H₅⁴⁺ as an irregular cluster: a lower bound from the local energy, built term by term

An electron moves around these fixed nuclei, with positions (x, y, z) in bohr:
  1: charge 1 at (0, 0, −0.7)
  2: charge 1 at (1.3, 0, 0)
  3: charge 1 at (−0.7, −1, 0.1)
  4: charge 1 at (0.3, 0.2, 0.6)
  5: charge 1 at (−0.9, 0.8, 0.1)
E is the ground-state energy. In atomic units, without the constant repulsion between the nuclei, H = −∇²/2 + V, where V is the sum over the nuclei of −(charge)/(distance from the nucleus). Write Δ for ∇².
A variational calculation with many Gaussians gives E ≈ −3.5332 (computed). The task is to prove a lower bound without a basis set.

Terms that are alike share a coefficient, and are written as sums:
  Σ is over all the nuclei
  Σ_A is over nucleus 1
  Σ_B is over nucleus 2
  Σ_C is over nucleus 3
  Σ_D is over nucleus 4
  Σ_F is over nucleus 5
  Σ_L is over the pair (1, 4), 1.3 apart
  Σ_M is over the pair (1, 3), 1.5 apart
  Σ_N is over the pair (1, 5), 1.4 apart
  Σ_O is over the pair (4, 5), 1.4 apart
  Σ_P is over the pair (1, 2), 1.5 apart
  Σ_U is over the triple (1, 4, 5)
Inside a sum, a, b and d are the electron's distances from the first, second and third nucleus. So |∇a| = 1 and Δa = 2/a, and c = ∇a·∇b is the cosine of the angle between the directions to the two nuclei. Also r² = x² + y² + z².

The local energy of φ = exp(−S) is
  W = Hφ/φ = V + ΔS/2 − |∇S|²/2.
For any state ψ, integration by parts gives ⟨ψ|H − W|ψ⟩ = ∫|∇ψ − ψ∇φ/φ|²/2 ≥ 0, so E ≥ inf W (Barta's inequality). Here S must be finite inside the region. It may have cusps, but no kink across a surface, which would add a delta function to W. W is concave in the coefficients of S, so optimizing them is a convex problem with one constraint for each configuration, and only a few constraints are active. Adding a multiple of f to S changes W at the rate Δf/2 − ∇S·∇f. It can raise the best bound by at most its coefficient times the sum of these rates, weighted by the active constraints' Lagrange multipliers. Limits are for ε → 0⁺. Where W diverges, the constraint is that its leading coefficient is not negative, and the rates are those of that coefficient. The rates use the printed coefficients. Multipliers and optimized values are only computed. The multipliers add up to 1, apart from those where W diverges, and negligible ones are left out. “Proved” means that W ≥ the bound was verified for all configurations by interval arithmetic on boxes, with 1/r as a coordinate far away, and with each pole bounded through its coefficient. Proved bounds are rounded down, and the gaps and their percentages come from the bounds and E as printed.

Start with S = α Σ_A(a) + β Σ_B(a) + γ Σ_C(a) + δ Σ_D(a) + η Σ_F(a), a product of orbitals on all the nuclei. W's poles at the nuclei must not be negative, so α ≥ 1, β ≥ 1, γ ≥ 1, δ ≥ 1 and η ≥ 1. But far away all the ∇a are parallel, so |∇S|² tends to at least 25, and the best bound is only −25/2. S needs each cusp only near its own nucleus.

Each new term comes from a scan of simple ones, with additive constants sized from the variational calculation. Every candidate in turn is added, with all the coefficients roughly optimized, and one is picked by how close its bound comes to the computed E, with a penalty for a long formula. The other candidates shown are sampled afterwards, favouring those that gain, but leaving out any that beat it or nearly tie. Pairs of the candidates shown are tried too, though some may be skipped. A pair is kept only if it looks clearly better than those tried that include the term picked and have no tiny coefficient. The search also tries dropping a term that it added earlier, or changing any additive constant in it. These tries are reported only when they are adopted.

Round 1. About 400 candidates are tried for a term ζf, including these:
  f = Σ_P(1/(3 + ab)), Δf = Σ_P(−2a/(b(3 + ab)²) − 2b/(a(3 + ab)²) − 2c/(3 + ab)² + 2a²/(3 + ab)³ + 2b²/(3 + ab)³ + 4abc/(3 + ab)³).
  f = Σ_P(1/(a + b)), Δf = Σ_P(−2/(a(a + b)²) − 2/(b(a + b)²) + 4(1 + c)/(a + b)³).
  f = Σ_P(ln(3 + (a − b)²)), Δf = Σ_P(4(a − b)/(a(3 + (a − b)²)) − 4(a − b)/(b(3 + (a − b)²)) + 4(1 − c)/(3 + (a − b)²) + 8(a − b)²(c − 1)/(3 + (a − b)²)²).
  f = Σ_M(ab/(a + b)), Δf = Σ_M(2a/(b(a + b)) + 2b/(a(a + b)) + 2c/(a + b) − 2a(2 + c)/(a + b)² − 2b(2 + c)/(a + b)² + 4ab(1 + c)/(a + b)³).
  f = ln(Σ(exp(−1.2a))), for which, with m for the sum, ∇m = Σ((−1.2 exp(−1.2a))∇a), Δm = Σ((1.44 − 2.4/a) exp(−1.2a)) and Δf = Δm/m − |∇m|²/m².
  f = Σ_O(1/(3 + ab)), Δf = Σ_O(−2a/(b(3 + ab)²) − 2b/(a(3 + ab)²) − 2c/(3 + ab)² + 2a²/(3 + ab)³ + 2b²/(3 + ab)³ + 4abc/(3 + ab)³).
With all the coefficients optimized again:
  f | best ζ | bound
  Σ_P(1/(3 + ab)) | −11 | −7.57
  Σ_P(1/(a + b)) | −1.8 | −10.74
  Σ_P(ln(3 + (a − b)²)) | −1.1 | −7.25
  Σ_M(ab/(a + b)) | 1.7 | −7.10
  ln(Σ(exp(−1.2a))) | −1.2 | −3.66
  Σ_O(1/(3 + ab)) | −11 | −7.20
Keep ln(Σ(exp(−1.2a))), so that S = α Σ_A(a) + β Σ_B(a) + γ Σ_C(a) + δ Σ_D(a) + η Σ_F(a) + ζ ln(Σ(exp(−1.2a))).
With ζ = −1.23, η = 0.06, δ = 0.28, γ = 0.08, β = 0.05 and α = 0.23, E ≥ −3.666 is proved, which leaves a gap of 0.13 to the computed E.

Round 2. About 330 candidates are tried for a term κf, including these:
  f = Σ_P(a/(3 + b)), Δf = Σ_P(2/(a(3 + b)) − 2a/(b(3 + b)²) − 2c/(3 + b)² + 2a/(3 + b)³).
  f = ln(Σ(1/(2 + a)²)), for which, with m for the sum, ∇m = Σ((−2/(2 + a)³)∇a), Δm = Σ(6/(2 + a)⁴ − 4/(a(2 + a)³)) and Δf = Δm/m − |∇m|²/m².
  f = Σ_L((a − b)²), Δf = Σ_L(12 − 4a/b − 4b/a − 4c).
  f = ln(Σ_A(exp(−1.2a)) + 0.5 Σ_B(exp(−1.2a)) + Σ_C(exp(−1.2a)) + Σ_D(exp(−1.2a)) + Σ_F(exp(−1.2a))).
  f = ln(Σ(1/(2 + a)⁴)), for which, with m for the sum, ∇m = Σ((−4/(2 + a)⁵)∇a), Δm = Σ(20/(2 + a)⁶ − 8/(a(2 + a)⁵)) and Δf = Δm/m − |∇m|²/m².
  f = Σ_L(1/(a + b)), Δf = Σ_L(−2/(a(a + b)²) − 2/(b(a + b)²) + 4(1 + c)/(a + b)³).
  f = Σ_P(ln(3 + (a − b)²)).
With all the coefficients optimized again:
  f | best κ | bound
  Σ_P(a/(3 + b)) | −0.28 | −3.654
  ln(Σ(1/(2 + a)²)) | 0.73 | −3.631
  Σ_L((a − b)²) | −0.023 | −3.641
  ln(Σ_A(exp(−1.2a)) + 0.5 Σ_B(exp(−1.2a)) + Σ_C(exp(−1.2a)) + Σ_D(exp(−1.2a)) + Σ_F(exp(−1.2a))) | −0.23 | −3.658
  ln(Σ(1/(2 + a)⁴)) | 0.25 | −3.641
  Σ_L(1/(a + b)) | 0.086 | −3.638
  Σ_P(ln(3 + (a − b)²)) | −0.015 | −3.657
Keep ln(Σ(1/(2 + a)²)), so that S = α Σ_A(a) + β Σ_B(a) + γ Σ_C(a) + δ Σ_D(a) + η Σ_F(a) + ζ ln(Σ(exp(−1.2a))) + κ ln(Σ(1/(2 + a)²)).
With κ = 0.73, ζ = −1.566, η = 0.12, δ = 0.246, γ = 0.11, β = 0.12 and α = 0.22, E ≥ −3.635 is proved, which leaves a gap of 0.10.
At the optimum, the active constraints are:
  (1) (−0.63, −0.06, −0.65), 0.63 from nucleus 1: multiplier 0.41
  (2) (0.51, 0.28, 0.88), 0.36 from nucleus 4: multiplier 0.24
  (3) (0.31, −0.45, 0.01), 0.88 from nucleus 4: multiplier 0.18
  (4) (0.33, 0.72, −0.11), 0.88 from nucleus 4: multiplier 0.15
  (5) (1/ε, −0.1/ε, 0), far away: multiplier 0.02
  (6) (1.3 + ε, 0, 0), on nucleus 2: εW → β − 0.779ζ − 0.463κ − 1 (to three digits), multiplier 0.16

Round 3. About 330 candidates are tried for a term νf, including these:
  f = Σ_O(a/(3 + b)), Δf = Σ_O(2/(a(3 + b)) − 2a/(b(3 + b)²) − 2c/(3 + b)² + 2a/(3 + b)³).
  f = Σ_P(a/(3 + b)).
  f = Σ_L((a − b)²).
  f = Σ_O(a/(1 + b)), Δf = Σ_O(2/(a(1 + b)) − 2a/(b(1 + b)²) − 2c/(1 + b)² + 2a/(1 + b)³).
  f = Σ_N(ln(a² + b²)), Δf = Σ_N(12/(a² + b²) − 4a²/(a² + b²)² − 4b²/(a² + b²)² − 8abc/(a² + b²)²).
  f = Σ_B(√(0.3 + a²)), Δf = Σ_B(3/√(0.3 + a²) − a²/((0.3 + a²)√(0.3 + a²))).
  f = Σ_L(1/(a² + b²)), Δf = Σ_L(−12/(a² + b²)² + 8a²/(a² + b²)³ + 8b²/(a² + b²)³ + 16abc/(a² + b²)³).
With all the coefficients optimized again:
  f | rates at (1), (2), (3), (4), (5), (6) | weighted sum | best ν | bound
  Σ_O(a/(3 + b)) | −0.22, 0.19, 0.093, 0.021, 0, 0 | −0.025 | −0.096 | −3.629
  Σ_P(a/(3 + b)) | 0.093, −0.30, 0.10, 0.031, 0, −0.16 | −0.037 | −0.14 | −3.628
  Σ_L((a − b)²) | −1.4, −5.7, 2.3, 2.1, 0, 0 | −1.2 | −0.015 | −3.618
  Σ_O(a/(1 + b)) | −0.43, 0.31, 0.17, 0.046, 0, 0 | −0.064 | −0.030 | −3.630
  Σ_N(ln(a² + b²)) | 1.18, −1.34, −0.271, 0.451, 0, 0 | 0.18 | no gain (meaning under about 1% of what is left to gain)
  Σ_B(√(0.3 + a²)) | −0.80, 0.14, 0.84, 0.42, −2.7, 0 | −0.13 | −0.017 | −3.629
  Σ_L(1/(a² + b²)) | 0.61, 0.79, −0.16, 0.38, 0, 0 | 0.47 | 0.0061 | −3.629
Keep Σ_L((a − b)²), so that S = α Σ_A(a) + β Σ_B(a) + γ Σ_C(a) + δ Σ_D(a) + η Σ_F(a) + ζ ln(Σ(exp(−1.2a))) + κ ln(Σ(1/(2 + a)²)) + ν Σ_L((a − b)²).
With ν = −0.015, κ = 0.6, ζ = −1.434, η = 0.156, δ = 0.243, γ = 0.131, β = 0.17 and α = 0.225, E ≥ −3.62 is proved, which leaves a gap of 0.087.

Round 4. About 320 candidates are tried for a term τf, including these:
  f = Σ_O(ln(3 + ab)), Δf = Σ_O(2a/(b(3 + ab)) + 2b/(a(3 + ab)) + 2c/(3 + ab) − a²/(3 + ab)² − b²/(3 + ab)² − 2abc/(3 + ab)²).
  f = 1/Σ(1/(0.5 + a)), for which, with m for the sum, ∇m = Σ((−1/(0.5 + a)²)∇a), Δm = Σ(2/(0.5 + a)³ − 2/(a(0.5 + a)²)) and Δf = 2|∇m|²/m³ − Δm/m².
  f = Σ_O((a − b)⁴), Δf = Σ_O(8(a − b)³/a − 8(a − b)³/b + 24(1 − c)(a − b)²).
  f = z²/(0.3 + r²), Δf = 2/(0.3 + r²) − 14z²/(0.3 + r²)² + 8r²z²/(0.3 + r²)³.
With all the coefficients optimized again:
  f | best τ | bound
  Σ_O(ln(3 + ab)) | no gain
  1/Σ(1/(0.5 + a)) | 0.34 | −3.609
  Σ_O((a − b)⁴) | no gain
  z²/(0.3 + r²) | 0.0066 | −3.617
Keep 1/Σ(1/(0.5 + a)), so that S = α Σ_A(a) + β Σ_B(a) + γ Σ_C(a) + δ Σ_D(a) + η Σ_F(a) + ζ ln(Σ(exp(−1.2a))) + κ ln(Σ(1/(2 + a)²)) + ν Σ_L((a − b)²) + τ/Σ(1/(0.5 + a)).
With τ = 0.3, ν = −0.02, κ = 0.68, ζ = −1.36, η = 0.17, δ = 0.26, γ = 0.144, β = 0.18 and α = 0.24, E ≥ −3.612 is proved, which leaves a gap of 0.079.
At the optimum, the active constraints are:
  (1) (0.21, −0.34, 0.03), 0.79 from nucleus 4: multiplier 0.42
  (2) (−0.24, −0.13, −1.14), 0.52 from nucleus 1: multiplier 0.19
  (3) (0.5, 0.3, 1), 0.46 from nucleus 4: multiplier 0.17
  (4) (0.3, 0.7, −0.1), 0.86 from nucleus 4: multiplier 0.14
  (5) (−1.03, 0.88, 0.11), 0.15 from nucleus 5: multiplier 0.06
  (6) (1/ε, −0.1/ε, 0), far away: multiplier 0.02

Round 5. About 320 candidates are tried for a term ξf, including these:
  f = Σ_L(ln(a + b)), Δf = Σ_L(2/(a(a + b)) + 2/(b(a + b)) − 2(1 + c)/(a + b)²).
  f = Σ_D(1/(3 + a²)), Δf = Σ_D(8a²/(3 + a²)³ − 6/(3 + a²)²).
  f = Σ_U(abd/(a + b + d)³).
  f = Σ_P(1/(a + b)).
  f = xyz/(0.3 + r²)³, Δf = 48r²xyz/(0.3 + r²)⁵ − 54xyz/(0.3 + r²)⁴.
  f = ln(Σ(1/(0.5 + a)⁴)), for which, with m for the sum, ∇m = Σ((−4/(0.5 + a)⁵)∇a), Δm = Σ(20/(0.5 + a)⁶ − 8/(a(0.5 + a)⁵)) and Δf = Δm/m − |∇m|²/m².
With all the coefficients optimized again:
  f | rates at (1), (2), (3), (4), (5), (6) | weighted sum | best ξ | bound
  Σ_L(ln(a + b)) | 0.76, −0.93, −0.86, −0.0053, −0.95, 0 | −0.061 | −0.023 | −3.607
  Σ_D(1/(3 + a²)) | −0.12, 0.15, −0.097, −0.044, 0.16, 0 | −0.035 | −0.35 | −3.602
  Σ_U(abd/(a + b + d)³) | −0.020, −0.016, −0.013, −0.037, 0.19, 0 | −0.0074 | −1.5 | −3.603
  Σ_P(1/(a + b)) | −0.19, 0.43, 0.27, 0.073, 0.22, 0 | 0.071 | 0.034 | −3.607
  xyz/(0.3 + r²)³ | 0.89, 0.021, −0.033, 0.35, −0.0058, 0 | 0.42 | no gain
  ln(Σ(1/(0.5 + a)⁴)) | 2.1, 2.4, 1.8, 2.5, −22, 0 | 0.67 | 0.040 | −3.591
Keep ln(Σ(1/(0.5 + a)⁴)), so that S = α Σ_A(a) + β Σ_B(a) + γ Σ_C(a) + δ Σ_D(a) + η Σ_F(a) + ζ ln(Σ(exp(−1.2a))) + κ ln(Σ(1/(2 + a)²)) + ν Σ_L((a − b)²) + τ/Σ(1/(0.5 + a)) + ξ ln(Σ(1/(0.5 + a)⁴)).
With ξ = 0.04, τ = 1.8, ν = −0.02, κ = 0.55, ζ = −1.24, η = 0.11, δ = 0.27, γ = 0.097, β = 0.114 and α = 0.241, E ≥ −3.593 is proved, which leaves a gap of 0.060.

So far, S = 0.241 Σ_A(a) + 0.114 Σ_B(a) + 0.097 Σ_C(a) + 0.27 Σ_D(a) + 0.11 Σ_F(a) − 1.24 ln(Σ(exp(−1.2a))) + 0.55 ln(Σ(1/(2 + a)²)) − 0.02 Σ_L((a − b)²) + 1.8/Σ(1/(0.5 + a)) + 0.04 ln(Σ(1/(0.5 + a)⁴))
gives E ≥ −3.593. The gap is 1.7% of the binding energy, −E.

The search went further. Those steps are left out, as each gained little or was not proved, but they did lead to a better bound. The best one proved is E ≥ −3.585, which leaves a gap of 0.052, and comes from
  S = 0.245 Σ_A(a) + 0.0845 Σ_B(a) + 0.09 Σ_C(a) + 0.273 Σ_D(a) + 0.082 Σ_F(a) − 1.25 ln(Σ(exp(−1.2a))) + 0.54 ln(Σ(1/(2 + a)²)) − 0.02 Σ_L((a − b)²) + 2/Σ(1/(0.5 + a)) + 0.045 ln(Σ(1/(0.5 + a)⁴)) + 0.024(x³ − 3xy²)/(1 + r²)².